Temple and Schur bounds for Ni₂Cr₂ as a butterfly

Sites 1, 2 are Ni²⁺ (s = 1); sites 3, 4 are Cr³⁺ (s = 3/2). H = Σ J Sᵢ·Sⱼ over 5 bonds (model values, cm⁻¹):
J = 21 on 2–4
J = 16 on 2–3
J = 12 on 1–4
J = 11 on 1–3
J = 4 on 1–2
Bound E(S), the lowest energy of total spin S, and find the ground state's spin.

Bounds are rounded outwards (lower ones down, upper ones up), and the squared elements w and the terms of Schur's sum are rounded up. Errors and differences come from the printed numbers.

With S(…) summing spins, H is H₀ = 16 S₂·S(3,4) + 11 S₁·S(2,3,4) plus V = −7 S₁·S₂ + S₁·S₄ + 5 S₂·S₄. If S(3,4) and S(2,3,4) have spins a and b, H₀ has Kambe's levels ε = −8 a(a+1) + 2.5 b(b+1) + 5.5 S(S+1) − 27. Piece by piece,
  S₄·S(1,2) ≥ −(3/2)×(2 + 1) = −4.5
  −7 S₁·S₂ ≥ −7×1×1 = −7
  4 S₂·S₄ ≥ −4×1×(3/2 + 1) = −10
Pairs in several pieces get their full J: 4 + 1 = 5 on 2–4. So V ≥ −4.5 − 7 − 10 = −21.5.

By Weyl, a sector's nth level is at least its nth ε − 21.5; ρ is this bound for n = 2. Its first Kambe state has ⟨H⟩ = η ≥ E, where each bond of V adds J × projection factors × the dot product of the groups it joins. V's squared elements w to other states follow from 6j symbols, and only nonzero ones are listed. Temple gives E ≥ η − Σw/(ρ − η) if η < ρ. The Schur complement gives E ≥ L if L < ρ and Σ w/(ε − 21.5 − L) ≤ η − L.

S = 1, 7 multiplets: (a, b) = (3, 2) at ε = −97, (2, 1) at −59, (2, 2) at −49, (1, 0) at −32, …
  η = −97 − 7×(−1/3)×(−3) + 1×(2/3)×(−3) + 5×(1/2)×(−4) = −116, and ρ = −80.5.
  To (2, 1) at −59: w = 21/40 = 0.525
  To (2, 2) at −49: w = (1 − 2×5)²×7/40 = 14.175
  Temple: E ≥ −116 − 14.7/35.5 ≥ −116.415.
  Schur: L = −116.324 works, as 0.525/35.824 + 14.175/45.824 ≤ 0.01466 + 0.30934 = 0.324 ≤ 0.324.

S = 2, 8 multiplets: (a, b) = (3, 2) at ε = −75, (3, 3) at −60, (2, 1) at −37, (2, 2) at −27, …
  η = −75 − 7×(−1/3)×(−1) + 1×(2/3)×(−1) + 5×(1/2)×(−4) = −88, and ρ = −81.5.
  To (3, 3) at −60: w = (−2×7 − 1)²×2/9 = 50
  To (2, 1) at −37: w = 189/200 = 0.945
  To (2, 2) at −27: w = (1 − 6×5)²×7/360 < 16.36
  To (2, 3) at −12: w < 0.002223
  Temple: E ≥ −88 − 67.307223/6.5 ≥ −98.355, worse than Weyl's −96.5.
  Schur: L = −92.816 works, as 50/11.316 + 0.945/34.316 + 16.36/44.316 + 0.002223/59.316 ≤ 4.4186 + 0.0276 + 0.3692 + 0.0001 = 4.8155 ≤ 4.816.

S = 0, 3 multiplets: (a, b) = (2, 1) at ε = −70, (1, 1) at −38, (0, 1) at −22.
  η = −70 − 7×(−1/2)×(−2) + 1×(3/4)×(−2) + 5×(1/2)×(−3) = −86, and ρ = −59.5.
  To (1, 1) at −38: w = (1 − 5)²×1 = 16
  Temple: E ≥ −86 − 16/26.5 ≥ −86.604.
  Schur: L = −86.591 works, as 16/27.091 ≤ 0.5907 ≤ 0.591.

Diagonalization certifies −116.239548 ≤ E(1) ≤ −116.239547. Errors from that upper end, relative to η − E ≈ −116 + 116.239547 = 0.239547, with Schur and Ritz keeping the lowest Kambe states exactly:
  Weyl: ≥ −118.5 (944%)
  Temple: ≥ −116.415 (73%)
  1 state: ≥ −116.324 (35%), ≤ −116 (100%)
  2 states: ≥ −116.345 (44%), ≤ −116.011 (95.4%)
  3 states: ≥ −116.24006 (0.21%), ≤ −116.2380 (0.65%)
  5 states: ≥ −116.24006 (0.21%), ≤ −116.2383 (0.52%)
  6 states: ≥ −116.239549 (<0.01%), ≤ −116.239544 (<0.01%)
Schur's bound holds at every size, but need not rise with it.
Second-order perturbation theory, −116 − 0.525/38 − 14.175/48 ≈ −116.309, is too low by 29% of η − E.

For other spins Weyl gives E(3) ≥ −63.5 from (3, 2), E(4) ≥ −4.5 from (3, 3), E(5) ≥ 70.5 from (3, 4). So S = 1 is lowest, by between −92.816 + 116.239547 = 23.423547 and −88 + 116.239548 = 28.239548 cm⁻¹.